Combining N-representability conditions on a budget: 6 electrons in 6 orbitals of the triplet [CH]NC=O

The triplet C₂H₃NO (SMILES [CH]NC=O, with its heavy atoms numbered from the left). Bond lengths in Å: C1–N 1.32; C1–H5 1.07. We keep 6 electrons in 6 atom-centred combinations of ROHF/6-31G orbitals of the triplet, and freeze the other 24. They are 1 = sp(C1→N), 2 = sp(N→C1), 3 = sp(C1→H5), 4 = s(H5), 5 = sp(C1), 6 = p(C1).

H = Σ h_pq E_pq + ½ Σ (pq|rs)(E_pq E_rs − δ_qr E_ps), where E_pq = a_p†a_q + b_p†b_q, and a and b annihilate up and down electrons. Our bounds are for this finite model, defined by these rounded integrals, with h_pq = h_qp, (pq|rs) = (qp|rs) = (rs|pq) and all others zero. Repulsion integrals under 6 were replaced by their mean field. All energies are in millihartree.
h11 = −3025, h22 = −2769, h33 = −3066, h44 = −2175, h55 = −2744, h66 = −2587, h12 = −634, h13 = −77, h14 = −56, h15 = −16, h23 = −56, h24 = −77, h25 = −10, h34 = −423, h35 = 1, h45 = −12
(11|11) = 805, (11|22) = 567, (11|33) = 627, (11|44) = 366, (11|55) = 575, (11|66) = 550, (22|22) = 991, (22|33) = 391, (22|44) = 264, (22|55) = 385, (22|66) = 402, (33|33) = 827, (33|44) = 508, (33|55) = 568, (33|66) = 561, (44|44) = 822, (44|55) = 345, (44|66) = 357, (55|55) = 634, (55|66) = 491, (66|66) = 506
(12|12) = 16, (13|13) = 51, (14|14) = 10, (15|15) = 57, (16|16) = 53, (23|23) = 8, (34|34) = 12, (35|35) = 56, (36|36) = 75, (45|45) = 9, (56|56) = 41
(11|12) = 28, (11|13) = 10, (11|14) = 36, (11|15) = 10, (11|34) = −18, (11|35) = −46, (11|45) = 22, (22|12) = 8, (22|13) = 18, (22|14) = 26, (22|15) = 7, (22|23) = −48, (22|25) = −37, (22|34) = −8, (22|35) = −39, (22|45) = 14, (33|12) = −7, (33|13) = −7, (33|15) = −52, (33|23) = 32, (33|25) = 16, (33|35) = −7, (44|14) = −38, (44|15) = −34, (44|23) = 18, (44|25) = 9, (44|34) = 14, (44|35) = −9, (44|45) = −43, (55|13) = −34, (55|14) = 25, (55|15) = 30, (55|23) = 17, (55|25) = 14, (55|34) = −12, (55|35) = 26, (55|45) = 23, (66|14) = 14, (66|23) = 10, (66|45) = 8
(12|35) = −8, (13|15) = −24, (13|23) = −8, (13|25) = −7, (13|35) = −35, (13|45) = −6, (14|15) = 12, (15|23) = −6, (15|34) = −6, (15|45) = 12, (16|36) = 34, (16|56) = 19, (23|35) = 10, (25|35) = 9, (36|46) = 6, (36|56) = 25

What is the best lower bound on the energy E of the lowest triplet that we can find, if the conditions that we add to P, Q and G may cost 1200 in all? The variational 2-RDM (two-electron reduced density matrix) lower bound, or bootstrap, is a semidefinite program. Its unknowns are the one- and two-body moments (expectation values), and it minimizes ⟨H⟩ under conditions that the true state meets. The moments that it finds, the minimizer, need not be those of any state. They can be taken real, and averaged over spin rotations and the changes of orbitals' signs that leave H unchanged. For an open shell, averaging over rotations makes the program smaller but the bound weaker. We start with the sum rules ⟨N⟩ = 6, ⟨E_pq N⟩ = 6⟨E_pq⟩ and ⟨S²⟩ = 2, and with ⟨O†O⟩ ≥ 0 for every O that removes two electrons (the P condition), adds two (Q) or moves one (G).

For orbital 1, say, α1 = a1†a1, β1 = b1†b1, α1′ = 1 − α1, and S1 is its spin. A configuration lists the number of electrons in each orbital. The upper bound comes from a trial state, here the lowest triplet eigenvector, at −11497.457. Its main configurations, with their weights rounded down, are 111111 30.8%, 021111 16.9%, 112011 15.2%, 022011 9.1%, 201111 8.0%, 110211 7.5%. Numbers are computed in floating point unless they are called proved. Proved bounds are rounded outwards. Unproved energies and gains can be off by 1 in their last digit, as we round them so that they add up. Working uses the printed numbers, an expectation value given without working uses the unrounded moments, and a 0 may be a small number rounded.

P, Q and G give −11509.615, which leaves a gap of 12.158. We show a few of the moments, rounded, in units of 10⁻⁴. We mostly pick ones that differ a lot from the trial state's, or that a test below depends on.
moment | meaning | trial state | minimizer
S1·S5 | spin correlation of sp(C1→N) and sp(C1) | 182 | 291
S2·S5 | spin correlation of sp(N→C1) and sp(C1) | −186 | −305
S3·S4 | spin correlation of sp(C1→H5) and s(H5) | −4190 | −4299
S3·S5 | spin correlation of sp(C1→H5) and sp(C1) | 200 | 251
S3·S6 | spin correlation of sp(C1→H5) and p(C1) | 363 | 463
E31 | an electron from sp(C1→N) to sp(C1→H5) | 72 | 110
E51 | an electron from sp(C1→N) to sp(C1) | 845 | 879
Against the trial state, the minimizer changes the terms of H that move no electrons by −12.48. Among the others, it saves most on moving an electron from sp(C1→N) to sp(C1→H5) (−3.43), then an electron from sp(C1→N) to sp(C1) (−1.69), then an electron from sp(C1→H5) to sp(C1) (−1.20).

Erdahl's T1 condition is ⟨O†O + OO†⟩ ≥ 0 for any sum O of products of three annihilators. The three-body terms cancel. T2 is like T1, but for products of a creator followed by two annihilators. The negative eigenvalues of the whole T1 matrix, over spin orbitals, add up to −1870 in those units, with most weight on products of the orbitals 346 (9%), 126 (8%), 345 (7%) and 125 (5%). Those of T2 add up to −8262, led by 4†12 (2%), 2†34 (2%), 3†34 (2%) and 4†23 (2%).

To find the numbered tests, we scan thousands of simple inequalities at the minimizer, and pick a few that it breaks, favouring short ones with a large estimated gain.

(1) This tests the spins and occupations of sp(C1→H5), s(H5) and p(C1) with the T2 operators u = a6†a3a4, v = b6†b3a4 and w = b6†a3b4, writing (u,v) for ⟨u†v + vu†⟩.
(u,u) = ⟨α3α4α6′ + α3′α4′α6⟩ = ⟨α6 + α3α4 − α3α6 − α4α6⟩ = 4979 + 72 − 3028 − 1998 = 25
(v,v) = ⟨β3α4β6′ + β3′α4′β6⟩ = ⟨β6 + β3α4 − β3β6 − α4β6⟩ = 4979 + 2938 − 3028 − 2270 = 2619
(w,w) = ⟨α3β4β6′ + α3′β4′β6⟩ = ⟨β6 + α3β4 − α3β6 − β4β6⟩ = 4979 + 2938 − 2719 − 1998 = 3200
(u,v) = ⟨a3†b6†b3a6⟩ = −309
(u,w) = ⟨a4†b6†b4a6⟩ = 272
(v,w) = ⟨−a3†b4†b3a4⟩ = −2866
For O = 7u + 4v + 3w, (O,O) = 49(25) + 16(2619) + 9(3200) + 56(−309) + 42(272) + 24(−2866) = −2735, which is impossible. The trial state gives 1422.

(2) X = α3 + α4 + β5 − 1 takes integer values, so X(X − 1) ≥ 0.
⟨½X(X − 1)⟩ = ⟨1 − α3 − α4 − β5 + α3α4 + α3β5 + α4β5⟩ = 10000 − 5772 − 4285 − 4931 + 72 + 2731 + 2172 = −13, which is impossible. The trial state gives 14.1. Mixing in 13/27.1 ≈ 48% of the trial state would repair it, so alone it can close at most that much of the gap.

(3) This tests the amplitude for moving an electron from s(H5) to sp(C1) with the T2 operators u = a6†a3a4, v = b6†a3b5 and w = b6†b3a4.
(u,u) = ⟨α3α4α6′ + α3′α4′α6⟩ = ⟨α6 + α3α4 − α3α6 − α4α6⟩ = 4979 + 72 − 3028 − 1998 = 25
(v,v) = ⟨α3β5β6′ + α3′β5′β6⟩ = ⟨β6 + α3β5 − α3β6 − β5β6⟩ = 4979 + 2731 − 2719 − 3250 = 1741
(w,w) = ⟨β3α4β6′ + β3′α4′β6⟩ = ⟨β6 + β3α4 − β3β6 − α4β6⟩ = 4979 + 2938 − 3028 − 2270 = 2619
(u,v) = ⟨a6†b5†b6a4⟩ = 245
(u,w) = ⟨a3†b6†b3a6⟩ = −309
(v,w) = ⟨−a3†b5†b3a4⟩ = −197
For O = 11u − v + w, (O,O) = 121(25) + 1741 + 2619 − 22(245) + 22(−309) − 2(−197) = −4409, which is impossible. The trial state gives 1276.

Braces limit O to some orbitals. Three sets in braces give the orbitals for each of O's three factors. We can ask that a few orbitals have a positive reduced density matrix, with only the electron numbers and spins that the other orbitals can complete. Its higher moments are new unknowns, shared with any other condition on those orbitals.
A condition's cost is its number of Lagrange multipliers: one for an equation or inequality, and r(r + 1)/2 for each spin block with r rows, which makes 2034 for P, Q and G. Its least eigenvalue is that of its matrix at the current minimizer, in the moments' units, with a row for each distinct product of operators. Its gain is the rise in the bound when we add it and solve again. A density matrix has a row for each allowed state. Higher moments are chosen to make the least eigenvalue as large as possible, even where kept conditions share them.
These are the candidates, each tried on its own. Some come from the tests. The others are of types drawn at random, with any orbitals picked from many choices for a large estimated gain, at this minimizer or at the one with another candidate added.
condition | cost | least eigenvalue | gain
(a) (2) alone | 1 | – | 0.101
(b) density matrix of {3,4,6} | 103 | −5.8 | 1.190
(c) density matrix of {3,4,5} | 103 | −5.4 | 1.215
(d) T1 on {1,2,3,4} | 220 | −27 | 1.604
(e) T1 on {2,3}{5,6}{1,2,4} | 308 | −60 | 3.199
(f) density matrices of {1,2,4}, {1,2,5} and {1,2,6} | 309 | −2.9 | 2.349
(g) T2 on {1,3,4,5}†{2}{1,3,5} | 378 | −22 | 1.074
(h) T2 on {3,4,6} | 423 | −63 | 0.884

Do the gains add? We try some pairs.
conditions | cost | sum of their gains | gain together
(a) and (e) | 309 | 3.300 | 3.199
(a) and (f) | 310 | 2.450 | 2.425
(a) and (h) | 424 | 0.985 | 0.951
(b) and (c) | 206 | 2.405 | 2.362
(b) and (d) | 323 | 2.794 | 2.571
(b) and (f) | 412 | 3.539 | 3.345
(c) and (e) | 411 | 4.414 | 3.963
(c) and (h) | 526 | 2.099 | 2.027
(d) and (e) | 528 | 4.803 | 4.751
(d) and (f) | 529 | 3.953 | 2.892
(d) and (g) | 598 | 2.678 | 2.297
(f) and (h) | 732 | 3.233 | 3.084
Of these pairs, (d) and (f) overlap most, by 1.061. No pair gains much more than its parts.

These are all the combinations that fit the budget and leave no room for another candidate.
conditions | cost | sum of their gains | gain together
(a), (b), (c), (d), (e) and (f) | 1044 | 9.658 | 5.984
(a), (b), (c), (d), (e) and (g) | 1113 | 8.383 | 5.687
(a), (b), (c), (d), (e) and (h) | 1158 | 8.193 | 5.388
(a), (b), (c), (d), (f) and (g) | 1114 | 7.533 | 5.251
(a), (b), (c), (d), (f) and (h) | 1159 | 7.343 | 5.118
(a), (b), (c), (g) and (h) | 1008 | 4.464 | 3.348
(a), (b), (d), (g) and (h) | 1125 | 4.853 | 3.336
(a), (b), (e), (f) and (g) | 1099 | 7.913 | 5.010
(a), (b), (e), (f) and (h) | 1144 | 7.723 | 4.771
(a), (c), (d), (g) and (h) | 1125 | 4.878 | 3.895
(a), (c), (e), (f) and (g) | 1099 | 7.938 | 5.631
(a), (c), (e), (f) and (h) | 1144 | 7.748 | 5.492
(a), (e), (g) and (h) | 1110 | 5.258 | 4.008
(a), (f), (g) and (h) | 1111 | 4.408 | 3.293
We keep (a), (b), (c), (d), (e) and (f). Adding up the separate gains would have made the same choice.

The gap is now 6.174. What is still wrong with the minimizer?
moment | meaning | trial state | minimizer
S1·S3 | spin correlation of sp(C1→N) and sp(C1→H5) | 38 | 6
S1·S4 | spin correlation of sp(C1→N) and s(H5) | −44 | −7
S2·S3 | spin correlation of sp(N→C1) and sp(C1→H5) | −43 | −5
E31 | an electron from sp(C1→N) to sp(C1→H5) | 72 | 138
E51 | an electron from sp(C1→N) to sp(C1) | 845 | 929
Against the trial state, the minimizer changes the terms of H that move no electrons by −3.06. Among the others, it saves most on moving an electron from sp(C1→N) to sp(C1→H5) (−4.11), then an electron from sp(C1→N) to sp(C1) (−2.48), then an electron from sp(C1→H5) to sp(C1) (−1.65).

The negative eigenvalues of T1 add up to −774, led by 456 (7%), 356 (6%), 126 (6%) and 346 (6%). Those of T2 add up to −2978, led by 4†12 (3%), 3†12 (2%), 5†36 (2%) and 3†56 (2%).

T2′ extends T2 by letting each of its two squares add its own single annihilators, on any of the same orbitals, to O.
Leaving out each addition in turn would lose 0.000, 0.166, 0.513, 0.402, 0.866 and 0.596. So (2) could now be dropped. For comparison, P, Q and G would leave 1.644 with all of T1 at a cost of 2695, or 0.203 with all of T2′ at a cost of 30201.

For the member of the multiplet with Sz = S, which S₊ annihilates, instead of the average over rotations, P, Q and G alone would cost 5772 and leave an energy gap of 2.084.

For the conditions that we kept, the Lagrange multipliers write H as a constant plus terms with nonnegative expectation values (a sum-of-squares certificate, too long to print). Rounding them and the trial state, checking in exact arithmetic and rounding the result outwards proves −11503.632 ≤ E ≤ −11497.457.
Evaluating the certificate in the trial state shows where the remaining gap is, rounded so as to add up: 0.443 in P, 0.680 in Q, 2.258 in G, 0.064 in the density matrix of {3,4,6}, 0.293 in the density matrix of {3,4,5}, 0.501 in T1 on {1,2,3,4}, 1.212 in T1 on {2,3}{5,6}{1,2,4} and 0.723 in the density matrices of {1,2,4}, {1,2,5} and {1,2,6}. The other condition has under 0.001.